Heat-bath dynamics of the Blume–Emery–Griffiths chain

Each site of an infinite chain has a spin +, 0 or −. A configuration's weight has a factor 3 for each bond ++ or −−, 1/4 for each bond +− or −+ and 2 for each spin 0. At rate 1 each site is redrawn given all the others. Bound the generator's gap Δ in equilibrium.

All bounds are rounded outwards (lower ones down, upper ones up). The percentage width comes from the printed bounds, as does the percentage after “at least”, which is rounded down.

Minus the generator is H = Σhᵢ, with projectors hᵢ = 1 − (conditional average over site i). In each context, with a dot for that site, the odds of +:0:− are
144:32:1 in +·+
12:8:1 in +·0 0·+
3:8:3 in +·− −·+
1:2:1 in 0·0
1:8:12 in 0·− −·0
1:32:144 in −·−

Path coupling gives Δ ≥ κ if a one-site difference between two copies always heals faster, by κ, than it spreads. The difference heals at rate 1, and spreads at the total variation by which it shifts a neighbour's law. When the site beyond is +, 0, −, that is:
difference | either side | worst total
+/0 | 100/413, 9/28, 5/14 | 5/7
+/− | 495/826, 11/21, 495/826 | 495/413
0/− | 5/14, 9/28, 100/413 | 5/7
So κ = 1 − 495/413 = −82/413, which fails.

H² is H plus anticommutators, and only nearby ones can be negative. They obey {hᵢ,hⱼ} ≥ −c(hᵢ + hⱼ), with c the largest canonical correlation below 1 between the two sites, given the rest. The leading cases, one for each nonzero value:
context | joint weights | c²
+··+ | [[432,96,3], [96,64,8], [3,8,3]] | 0.111
+··0 | [[144,96,12], [32,64,32], [1,8,12]] | 0.204
+··− | [[144,384,144], [32,256,384], [1,32,144]] | 0.207
0··0 | [[12,8,1], [8,16,8], [1,8,12]] | (1764x − 25)(441x − 121) = 0, x = 121/441
So c ≤ 11/21: H² ≥ (1 − 2c)H has coefficient −1/21 and fails.

The transfer matrix on +, 0, − is [[12,8,1], [4,8,4], [1,8,12]]/4. From (4x − 11)(4x² − 21x + 10) = 0 its top eigenvalue is (21 + √281)/8, with left vector (1, 1.470, 1) and right (1, 0.7352, 1). Unrounded, these give P(++) = 0.20628, P(+0) = 0.10110, P(+−) = 0.01719, P(0+) = 0.10110, P(00) = 0.14866, P(0−) = 0.10110, P(−+) = 0.01719, P(−0) = 0.10110, P(−−) = 0.20628.

Upper bounds. A test function Σₓe^(ikx)uₓ gives Δ ≤ f/S, its Dirichlet form over its variance, per site. Below, [w] is 1 where the string w occurs and 0 elsewhere. For u = spin at k = 0, f sums probability × rate × |change|² over one direction of each move that contributes: +(0→+)+ 0.0291 × 48/59 × 1; +(0→+)0 0.0428 × 4/7 × 1; +(0→+)− 0.0291 × 3/14 × 1; +(−→+)+ 0.000910 × 48/59 × 4; +(−→+)0 0.00535 × 4/7 × 4; +(−→+)− 0.0109 × 3/14 × 4; +(−→0)+ 0.000910 × 32/177 × 1; +(−→0)0 0.00535 × 8/21 × 1; +(−→0)− 0.0109 × 4/7 × 1; 0(0→+)+ 0.0428 × 4/7 × 1; 0(0→+)0 0.0630 × 1/4 × 1; 0(0→+)− 0.0428 × 1/21 × 1; 0(−→+)+ 0.00535 × 4/7 × 4; 0(−→+)0 0.0315 × 1/4 × 4; 0(−→+)− 0.0643 × 1/21 × 4; 0(−→0)+ 0.00535 × 8/21 × 1; 0(−→0)0 0.0315 × 1/2 × 1; 0(−→0)− 0.0643 × 8/21 × 1; −(0→+)+ 0.0291 × 3/14 × 1; −(0→+)0 0.0428 × 1/21 × 1; −(0→+)− 0.0291 × 1/177 × 1; −(−→+)+ 0.0109 × 3/14 × 4; −(−→+)0 0.0643 × 1/21 × 4; −(−→+)− 0.131 × 1/177 × 4; −(−→0)+ 0.0109 × 4/7 × 1; −(−→0)0 0.0643 × 8/21 × 1; −(−→0)− 0.131 × 32/177 × 1. S is the Fourier sum of the covariances at all distances, and both come from unrounded values. The best few distinct bounds from each length of string, with k the best multiple of π/2 or π/3 for each u:
u | mean | covariance at distance 0, 1, … | k | S | f | Δ ≤
spin | 0 | 0.649, 0.378, 0.220 | 0 | 2.46 | 0.315 | 0.129
[+] | 0.325 | 0.219, 0.101, 0.0558 | 0 | 0.6866 | 0.1314 | 0.192
[0] | 0.351 | 0.228, 0.0256, 0.00287 | 0 | 0.285 | 0.210 | 0.737
[+] − [0] | −0.0263 | 0.675, 0.152, 0.0615 | 0 | 1.257 | 0.5519 | 0.440
[++] | 0.206 | 0.164, 0.0885, 0.0408 | 0 | 0.52960 | 0.17001 | 0.322
[+0] | 0.101 | 0.0909, −0.0102, −0.00115 | 0 | 0.0679 | 0.0702 | 1.04
[+++] | 0.131 | 0.114, 0.0661, 0.0358 | 0 | 0.3940 | 0.1833 | 0.466
[++0] | 0.0643 | 0.0601, −0.00413, −0.00413 | 0 | 0.0426 | 0.0459 | 1.08
Optimizing u on 2, 3, 4, 5 sites (6, 18, 54, 162 parameters, 0.09 s) gives Δ ≤ 0.1275, 0.1260, 0.1257, 0.1257 at k = 0.

Lower bounds. Let εₘ be the least nonzero level of m consecutive terms with the worst fixed boundary. Terms more than 1 apart commute, so their products are ≥ 0, and ‖h‖ ≤ 1. Squaring the block and adding its translates, as Knabe did, then gives Δ ≥ (mεₘ − 1)/(m − 1). Gosset and Mozgunov's weights j(m + 1 − j) on the terms give (35/32)(ε₅ − 1/7) at m = 5. A semidefinite program also finds a γ for which H² − γH splits into positive m-term pieces and positive distant products, so Δ ≥ γ.
m | largest matrix | εₘ ≥ | that boundary | Knabe | Gosset–Mozgunov | unknowns in the program | γ | seconds
2 | 9 | 10/21 | 0…0 | none | none | 27 | 0.0418 | 0.03
3 | 27 | 0.3152 | 0…0 | none | 0.0211 | 324 | 0.100 | 0.1
4 | 81 | 0.2466 | 0…0 | none | 0.0554 | 3159 | 0.1190 | 6
5 | 243 | 0.2106 | 0…0 | 0.0132 | 0.0740 | – | not run | 0.2

So 0.1190 ≤ Δ ≤ 0.1257, a width of 5.3% of the upper bound. The level ε₅ exceeds Δ by at least 67%.